Bounds on C₃¹⁶⁺ (equilateral triangle, R = 0.5 bohr) carried over from other molecules

Two electrons move in the continuum around fixed nuclei: C(1), C(2) and C(3) form an equilateral triangle of side R, where R = 0.5. In atomic units Ĥ = h₁ + h₂ + 1/r₁₂, with h = −∇²/2 − 6/r_C(1) − 6/r_C(2) − 6/r_C(3). Energies omit the nuclear repulsion, 3·36/0.5 = 216. The point group is D3h, with C(1) at (0.29, 0, 0), C(2) at (−0.14, 0.25, 0) and C(3) at (−0.14, −0.25, 0). How well do certified results for other charges and sizes bound the energy E of its lowest singlet and triplet, with no new integral?

Bounds are rounded outwards (lower ones down, upper ones up), with L/κ and its weighted sum rounded down and the cost of missing charge up. Percentages come from the printed numbers.

Let another molecule have the certified lower bound L, and fit on some of these centres when enlarged κ times. Scaling gives κT − ΣZ/r + 1/r₁₂ ≥ L/κ with its charges Z, where T is the kinetic energy. Averaging over equivalent placings shares those charges out. From a library of solved molecules of comparable charge and size, a linear program picks some, with weights w that use no more repulsion than Ĥ has (Σw ≤ 1), and leave a share t = 1 − Σwκ ≥ 0 of T. If charges totalling z are missing once w is rounded down, they and tT are bounded like a hydrogenic atom, which costs z²/t for singlets and 5z²/(8t) for triplets. Then E is at least Σ wL/κ less that cost. Each row names a molecule, its charges and the centres that it is put on, and κ is the first two centres' distance here over that in the molecule (rounded up if irrational).

singlets of diatomics | L | κ | Z at C(1) | L/κ | w
Ne₂¹⁸⁺ (10, 10) on C(1), C(2) | −154.873 | 0.5/0.4 = 1.25 | 20/3 | −123.899 | 1/3
Ne₂¹⁸⁺ (10, 10) on C(1), C(2) | −141.214 | 0.5/0.5 = 1 | 20/3 | −141.214 | 1/6
O₂¹⁴⁺ (8, 8) on C(1), C(2) | −91.269 | 0.5/0.6 = 5/6 | 16/3 | −109.523 | 0.5
weighted sum |  | 1 | 6 | −119.5969 | 1

No charge is missing, so E ≥ −119.5969.

singlets of up to three centres | L | κ | Z at C(1) | L/κ | w
Ne₂¹⁸⁺ (10, 10) on C(1), C(2) | −154.873 | 0.5/0.4 = 1.25 | 20/3 | −123.899 | 0.6
B₃¹³⁺ (5, 5, 5) on C(1), C(2), C(3) | −63.712 | 0.5/0.6 = 5/6 | 5 | −76.455 | 0.15
B₃¹³⁺ (5, 5, 5) on C(1), C(2), C(3) | −46.156 | 0.5/1 = 0.5 | 5 | −92.312 | 0.25
weighted sum |  | 1 | 6 | −108.8857 | 1

No charge is missing, so E ≥ −108.8857. From above, the library's best singlet trial function for this shape, that of B₃¹³⁺ (5, 5, 5) on C(1), C(2), C(3), with κ = 5/6, has T ≤ 22.232, 1/r₁₂ ≤ 2.413 and Σ1/r ≥ 5.890 at C(1)/C(2)/C(3), so E ≤ 22.232/(5/6)² + (2.413 − 18·5.890)/(5/6) ≤ −92.314.

triplets of diatomics | L | κ | Z at C(1) | L/κ | w
Ne₂¹⁸⁺ (10, 10) on C(1), C(2) | −146.584 | 0.5/0.4 = 1.25 | 20/3 | −117.268 | 1/3
Ne₂¹⁸⁺ (10, 10) on C(1), C(2) | −138.079 | 0.5/0.5 = 1 | 20/3 | −138.079 | 1/6
O₂¹⁴⁺ (8, 8) on C(1), C(2) | −88.981 | 0.5/0.6 = 5/6 | 16/3 | −106.778 | 0.5
weighted sum |  | 1 | 6 | −115.4915 | 1

No charge is missing, so E ≥ −115.4915.

triplets of up to three centres | L | κ | Z at C(1) | L/κ | w
B₃¹³⁺ (5, 5, 5) on C(1), C(2), C(3) | −57.098 | 0.5/0.6 = 5/6 | 5 | −68.518 | 0.638
B₃¹³⁺ (5, 5, 5) on C(1), C(2), C(3) | −44.750 | 0.5/1 = 0.5 | 5 | −89.500 | 0.361
weighted sum |  | 4273/6000 | 4.995 | −76.0240 | 0.999

With z = 3·1.005 and t = 1727/6000, E ≥ −76.0240 − 19.7385 = −95.7625. From above, the library's best triplet trial function for this shape, that of B₃¹³⁺ (5, 5, 5) on C(1), C(2), C(3), with κ = 5/6, has T ≤ 30.037, 1/r₁₂ ≤ 1.674 and Σ1/r ≥ 5.920 at C(1)/C(2)/C(3), so E ≤ 30.037/(5/6)² + (1.674 − 18·5.920)/(5/6) ≤ −82.609.

Solving this system directly shows the losses. In brackets is each bound's distance from the direct upper bound, relative to the ionization energy (the ion's ground energy, from a separate trial function, less this level's upper bound: −47.675 + 92.327 = 44.652 for ¹A₁′, −47.675 + 82.622 = 34.947 for ³E′):

spin | direct enclosure | direct, without electron repulsion | carried lower bounds | carried upper bound
singlet | [−92.3272415, −92.3271939] | −95.352 (6.8%) | −119.5969 (61%), −108.8857 (37%) | −92.314 (0.030%)
triplet | [−82.622572, −82.622319] | −84.657 (5.8%) | −115.4915 (94%), −95.7625 (38%) | −82.609 (0.038%)